Testing second-order perturbation theory for a linear rotor in an axial field

(a) A linear rotor has H = L² + V with V = −2 cos θ, in units of its rotational constant. E₀ is its lowest energy with L_z = 1. Let C be the energy through second order in P = V. First order is too high and the second-order term is negative, which suggests E₀ ≥ C. Prove or refute this.
(b) As in (a), with V = −3 cos θ.

Bounds are rounded outwards (lower ones down, upper ones up), and energy variances are rounded up. Gaps and percentages come from the rounded numbers as printed.

(a) Writing ψ = f(θ) sin θ e^(iϕ) turns H into −∇² + V on f, where ∇²f = f″ + 3f′ cot θ, with weight sin³θ, and V gains the constant 2. With c = cos θ ∈ [−1, 1] and the constant 2 included, V = 2 − 2c.

Without P = −2c the state is φ = 1, at energy 2. Averaging over the normalized measure, ⟨cⁿ⁺²⟩/⟨cⁿ⟩ = (n + 1)/(n + 5) and odd moments vanish, so ⟨c²⟩ = 1/5. Then the first order is ⟨−2c⟩ = 0. The correction gφ solves −∇²g = 2c, and matching powers gives g = c/2. The second order is
  ⟨gP⟩ = ⟨−c²⟩ = −1/5
so C = 2 − 1/5 = 9/5 = 1.8.

Let E₁ be the next level in this sector. Without V, level n is n(n + 3). Since
  V = 2 − 2c = 2(1 − c) ≥ 0
min–max gives E₁ ≥ 4. If E₁ ≥ ρ, then (H − E₀)(H − ρ) ≥ 0, so a state of mean energy η < ρ and variance σ² gives Temple's bounds η − σ²/(ρ − η) ≤ E₀ ≤ η.

For f = 1 + c/2 + c²/10, (H − 2)f = −c³/5 − 1/5. Averaging over the normalized measure, ⟨cⁿ⁺²⟩/⟨cⁿ⟩ = (n + 1)/(n + 5) and odd moments vanish, so ⟨c²⟩ = 1/5, ⟨c⁴⟩ = 3/35 and ⟨c⁶⟩ = 1/21. Then
  ‖f‖² = ⟨c⁴/100 + c³/10 + 9c²/20 + c + 1⟩ = 3/3500 + 9/100 + 1 = 1909/1750
  (f, (H − 2)f) = ⟨−c⁵/50 − c⁴/10 − c³/5 − c²/50 − c/10 − 1/5⟩ = −3/350 − 1/250 − 1/5 = −186/875
  ‖(H − 2)f‖² = ⟨c⁶/25 + 2c³/25 + 1/25⟩ = 1/525 + 1/25 = 22/525
so η = 2 + (−186/875)/(1909/1750) = 3446/1909 and σ² = (22/525)/(1909/1750) − (372/1909)² < 0.000442. Thus E₀ ≥ 3446/1909 − 0.000442/(4 − 3446/1909) > 1.804932. That exceeds C, so the claim is true here.

So 1.804932 ≤ E₀ ≤ 1.805134, a gap of 0.0053% of the height above the bottom of the well (3.81). Numerically (uncertified) E₀ ≈ 1.8051039. On the same scale the lower bound misses it by 0.0045%, and the upper by 0.00079%. C = 1.8 lies below the numerical E₀ by 0.13% of that scale.

(b) With c = cos θ ∈ [−1, 1] and the constant 2 included, V = 2 − 3c.

Without P = −3c the state is φ = 1, at energy 2. Averaging over the normalized measure, ⟨cⁿ⁺²⟩/⟨cⁿ⟩ = (n + 1)/(n + 5) and odd moments vanish, so ⟨c²⟩ = 1/5. Then the first order is ⟨−3c⟩ = 0. The correction gφ solves −∇²g = 3c, and matching powers gives g = 3c/4. The second order is
  ⟨gP⟩ = ⟨−9c²/4⟩ = −9/20
so C = 2 − 9/20 = 31/20 = 1.55.

For real W(θ), integrating ‖f′ + Wf‖² by parts gives H = A†A + U, with A = d/dθ + W and U = V + div W − W², where div W = W′ + 3W cot θ. As A†A ≥ 0, E₀ ≥ inf U, and a number lies under U if the difference can be written with no negative term. With W = (bc + a) sin θ, U = b²c⁴ + 2abc³ + (a² − b² + 5b)c² + (−2ab + 4a − 3)c − a² − b + 2, and inf U is largest near a = 0.718 and b = −0.0774. For W = (18/25 − 2c/25) sin θ,
  div W = −2c²/5 + 72c/25 + 2/25 and W² = −4c⁴/625 + 72c³/625 − 64c²/125 − 72c/625 + 324/625
  U = 4c⁴/625 − 72c³/625 + 14c²/125 − 3c/625 + 976/625
  U − 39/25 = (1 − c)[(1/625)(c − 1)² + c²(67/625 − 4c/625)] ≥ 0
so E₀ ≥ 39/25 = 1.56. That exceeds C, so the claim is true here.

Upper bound. The mean energy of any trial state is at least E₀. Take f = 1 + 2c/3, so that f′ = −(2/3) sin θ. Averaging over the normalized measure, ⟨cⁿ⁺²⟩/⟨cⁿ⟩ = (n + 1)/(n + 5) and odd moments vanish, so ⟨c²⟩ = 1/5. Then
  norm = ⟨4c²/9 + 4c/3 + 1⟩ = 4/45 + 1 = 49/45
  kinetic = ⟨−4c²/9 + 4/9⟩ = −4/45 + 4/9 = 16/45
  potential = ⟨−4c³/3 − 28c²/9 − c/3 + 2⟩ = −28/45 + 2 = 62/45
and E₀ ≤ (16/45 + 62/45)/(49/45) = 78/49 < 1.59184.

A more flexible state does better. Take f = 1 + 3c/4 + 5c²/24, so that f′ = (−5c/12 − 3/4) sin θ. With ⟨c⁴⟩ = 3/35 as well,
  norm = ⟨25c⁴/576 + 5c³/16 + 47c²/48 + 3c/2 + 1⟩ = 5/1344 + 47/240 + 1 = 2687/2240
  kinetic = ⟨−25c⁴/144 − 5c³/8 − 7c²/18 + 5c/8 + 9/16⟩ = −5/336 − 7/90 + 9/16 = 148/315
  potential = ⟨−25c⁵/192 − 245c⁴/288 − 37c³/16 − 61c²/24 + 2⟩ = −7/96 − 61/120 + 2 = 227/160
and E₀ ≤ (148/315 + 227/160)/(2687/2240) = 38074/24183 < 1.57442.

So 1.56000 ≤ E₀ ≤ 1.57442, a gap of 0.32% of the height above the bottom of the well (4.57). Numerically (uncertified) E₀ ≈ 1.574101. On the same scale the lower bound misses it by 0.31%, and the upper bounds 1.59184 and 1.57442 by 0.39% and 0.0070%. C = 1.55 lies below the numerical E₀ by 0.53% of that scale.